Spectral gap of a quantum graph with 14 vertices and 14 wires

The wires are EG, JN of length 1; AB, AC, AD, GH of length 2; CD, DE, FM, GJ, JK of length 3; CF, EL, FI of length 4. The Hamiltonian is −d²/dx², with ψ continuous and outgoing slopes that add up to zero at each vertex, so λ₁ = 0. Bound the gap λ₂. Does deleting a wire raise it or lower it?

Bounds are rounded outwards (lower ones down, upper ones up). Percentages and ratios come from the printed bounds.

Cutting AB, CF, DE, EG, EL, FI, FM, GH, GJ, JK or JN disconnects the graph, so rearrangement compares it only with an interval of the same length 37 (Nicaise): λ₂ ≥ π²/1369 ≥ 0.00720.

From above, take ψ linear on each wire, with A = 2, B = 2, C = 4, D = 0, E = −6, F = 10, G = −8, H = −8, I = 12, J = −11, K = −11, L = −7, M = 11, N = −11.

wire | ℓ | ∫ψ′² | ∫ψ | ∫ψ²
AB | 2 | 0 | 4 | 8
AC | 2 | 2 | 6 | 56/3
AD | 2 | 2 | 2 | 8/3
CD | 3 | 16/3 | 6 | 16
CF | 4 | 9 | 28 | 208
DE | 3 | 12 | −9 | 36
EG | 1 | 4 | −7 | 148/3
EL | 4 | 1/4 | −26 | 508/3
FI | 4 | 1 | 44 | 1456/3
FM | 3 | 1/3 | 63/2 | 331
GH | 2 | 0 | −16 | 128
GJ | 3 | 3 | −57/2 | 273
JK | 3 | 0 | −33 | 363
JN | 1 | 0 | −11 | 121
all | 37 | 467/12 | −9 | 6628/3

With its mean removed, λ₂ ≤ (467/12)/(6628/3 − (−9)²/37) = 17279/979972 ≤ 0.01764.

On all such functions, ∫ψ′² − 0.015∫ψ² has the diagonal (1.47, 0.49, 1.038, 1.127, 1.543, 0.7783, 1.803, 0.49, 0.23, 1.632, 0.3183, 0.23, 0.3183, 0.995) and the off-diagonals −1.0025 for ℓ = 1, −0.505 for ℓ = 2, −0.3408 for ℓ = 3 and −0.26 for ℓ = 4. Of its pivots 1.47, 0.317, 0.770, 0.376, 1.23, 0.549, 0.947, 0.221, 0.095, 1.32, 0.231, −0.023, 1.81, 0.043, one is negative, so these functions' gap exceeds 0.015. The rest of a general ψ vanishes at the vertices, adds its energy without a cross term, and costs at least π²/16. By Cauchy–Schwarz, 1/λ₂ ≤ 1/0.015 + 16/π², so λ₂ ≥ 0.01464. Dividing the wires into equal elements, the same two arguments give:

length | nodes | lower | upper | width/upper | time
1 | 37 | 0.016987 | 0.017017 | 0.18% | 2 ms
1/2 | 74 | 0.0169916 | 0.0169990 | 0.044% | 4 ms
1/4 | 148 | 0.0169925 | 0.0169945 | 0.012% | 10 ms
1/8 | 296 | 0.01699282 | 0.01699331 | 0.0029% | 60 ms

On a wire of length ℓ, a solution of energy k² is fixed by its end values, which allows an exact count. The number of levels below k² is Σ⌊kℓ/π⌋ plus the number of negative Gaussian pivots of the vertex matrix with diagonal Σ cot kℓ and off-diagonals −1/sin kℓ.

Here every kℓ is below π, so only the pivots count.

k | pivots, A to N | count
0.13035 | 11.2, 2.41, 5.83, 2.72, 9.27, 3.99, 6.99, 1.60, 0.588, 9.61, 1.71, −0.973, 4.25, 0.00028 | 1
0.13036 | 11.2, 2.41, 5.83, 2.72, 9.27, 3.99, 6.99, 1.60, 0.588, 9.61, 1.71, −0.974, 4.25, −0.00013 | 2

The count alone gives 0.0169911 ≤ λ₂ ≤ 0.0169938, and its lower bound is 2.4 times the first one. The elements' best lower and upper bounds are sharper, so in all 0.01699282 ≤ λ₂ ≤ 0.01699331.

Deleting a wire removes both a connection and some length. The same count is repeated for each wire that lies on a loop.

deleted | trial ψ at its vertices | new λ₂ ≥ | new λ₂ ≤ | change of midpoint
CD | 4, 0 | 0.013678 | 0.013679 | −20%
AC | 2, 4 | 0.015128 | 0.015129 | −11%
AD | 2, 0 | 0.014476 | 0.014477 | −15%

Among these, the largest fall is 20%, for CD.